How a Zeeman field on C2 polarizes the rest of CH₂CHNNCHCH₂

C₄H₆N₂ is the planar all-trans zigzag CH₂–CH–N–N–CH–CH₂, numbered 1 to 6 in that order. Its chain bonds lie in the yz plane at ±30° to +y, with the even atoms towards +z, and all its angles are 120°. Its bonds, and their symmetric copies, are C1–C2 = 1.34, C2–N3 = 1.39, N3–N4 = 1.25 and C–H = 1.09 Å. Ĥ is the Coulomb Hamiltonian of 6 π electrons (38 more are frozen) in 6 orbitals: π₁² π₂² π₃² of Hartree–Fock (RHF) in cc-pVDZ, and the 3 virtual π combinations closest to the STO-3G space. Its rounded integrals define a finite-basis problem, not the continuum one. Energies are in Eh, with totals counted from E(RHF) = −263.782 Eh. The Fock levels are π₁ −0.562 (38% each on N3 and N4), π₂ −0.416 (27% each on C2 and C5), π₃ −0.331 (26% each on C1 and C6), π₄ 0.134 (26% each on N3 and N4), π₅ 0.298 (26% each on C2 and C5) and π₆ 0.373 (20% each on N3 and N4). Percentages are uncertified weights of orbitals on atoms and, below, of vectors in excitations i → a of the RHF determinant (only the largest are listed).

ψ is the lowest of 92 ¹Ag states (in C₂h), with energy E₀. Let O_b be the π spin S_z on atom b, in Löwdin-orthogonalized projections of the valence STO-3G functions. Adding −εO_a to Ĥ, where a is C2, changes ⟨O_b⟩ by εR_b to first order. Bound R_b, first when b is C5. Bounds are rounded outwards. Widths are taken from the printed bounds; other table entries, intermediate steps and diagnostics use unrounded values.

As an exception, the self-response's ratio to the uncoupled one comes from the printed numbers. Its range is rounded outwards.

R_b = 2⟨f|K⁻¹|g⟩, where K = Ĥ − E₀, and f and g are O_aψ and O_bψ, both triplets. An untimed diagonalization, then verified, supplies ψ and the gap in K ⪰ Δ for each symmetry in which f has a part:
symmetry | states | lowest state | Δ | f consists of | ‖f‖ | ‖g‖ | ⟨f, g⟩
³Ag | 90 | 44% π₂ → π₄ | 0.208 | 35% π₂ → π₆ and 29% π₃ → π₅ | 0.2846 | 0.2846 | 0.081
³Bu | 99 | 72% π₃ → π₄ | 0.147 | 48% π₂ → π₅ and 19% π₃ → π₆ | 0.2887 | 0.2887 | −0.0834

For any x and y, with residuals r = f − Kx and s = g − Ky, J = ⟨f, y⟩ + ⟨x, s⟩ is off by ⟨r|K⁻¹|s⟩. As ‖2K⁻¹ − 1/Δ‖ ≤ 1/Δ, R_b lies in 2J + (⟨r, s⟩ ± ‖r‖‖s‖)/Δ, summed over symmetries (Barnsley–Robinson). With x = y = 0 this is (0.08098 ± 0.2846×0.2846)/0.208 + (−0.08337 ± 0.2887×0.2887)/0.147 ≈ [−1.14, 0.78]. Taking x = f/ω, with f's mean excitation energy ω = 0.283 and 0.275, and y likewise, gives −0.0334 + (0.01608 ± 0.1268×0.1268)/0.208 + (−0.01829 ± 0.1352×0.1352)/0.147 ≈ [−0.29, 0.13]. Later rows make J stationary in larger spaces: the span of O_cψ over all atoms c, or excitations of the determinant. Widths are relative to the uncertified R_b = −0.0684.
x and y | dimension | ms | 2J | centre shift | ± | R_b | relative width | R_a
x = y = 0 | 0 | 2 | 0 | −0.178 | 0.956 | [−1.14, 0.78] | 2810% | [0.00, 1.92]
x ∝ f, y ∝ g | 2 | 2 | −0.033 | −0.047 | 0.202 | [−0.29, 0.13] | 614% | [1.17, 1.59]
span of all O_cψ | 5 | 3 | −0.0681 | −0.0034 | 0.0181 | [−0.090, −0.053] | 54% | [1.358, 1.395]
singles | 9 | 3 | −0.037 | −0.225 | 0.937 | [−1.20, 0.68] | 2750% | [0.95, 2.83]
up to doubles | 54 | 3 | −0.029 | −0.222 | 0.931 | [−1.19, 0.69] | 2750% | [0.97, 2.84]
up to triples | 135 | 3 | −0.067 | −0.021 | 0.088 | [−0.18, 0.00] | 263% | [1.35, 1.53]
up to quadruples | 180 | 3 | −0.067 | −0.022 | 0.076 | [−0.17, −0.01] | 234% | [1.35, 1.51]

Pooling the symmetries, with one gap and total norms, would make the doubles' interval 1.2 times as wide. The 5 vectors made from the correlated ψ give an interval 51 times narrower than the 54 excitations of the determinant.

For all atoms, beside the uncertified sum over uncoupled RHF orbitals:
b | bonds from C2 | ⟨f, g⟩ | uncoupled | x ∝ f, y ∝ g | span of all O_cψ | first of all the trial spaces to fix the sign
C2 | 0 | 0.1643 | 0.347 | [1.17, 1.59] | [1.358, 1.395] | x ∝ f, y ∝ g
C1 | 1 | −0.1533 | −0.330 | [−1.60, −1.32] | [−1.492, −1.448] | x ∝ f, y ∝ g
N3 | 1 | −0.0246 | −0.024 | [−0.51, −0.07] | [−0.298, −0.238] | x ∝ f, y ∝ g
N4 | 2 | 0.0118 | 0.006 | [0.08, 0.53] | [0.278, 0.338] | x ∝ f, y ∝ g
C5 | 3 | −0.0024 | −0.001 | [−0.29, 0.13] | [−0.090, −0.053] | span of all O_cψ
C6 | 4 | 0.0041 | 0.001 | [−0.03, 0.25] | [0.104, 0.148] | span of all O_cψ

The signs provably alternate with the number of bonds. By the best bounds on R_a, the self-response is 3.91 to 4.03 times the uncoupled one.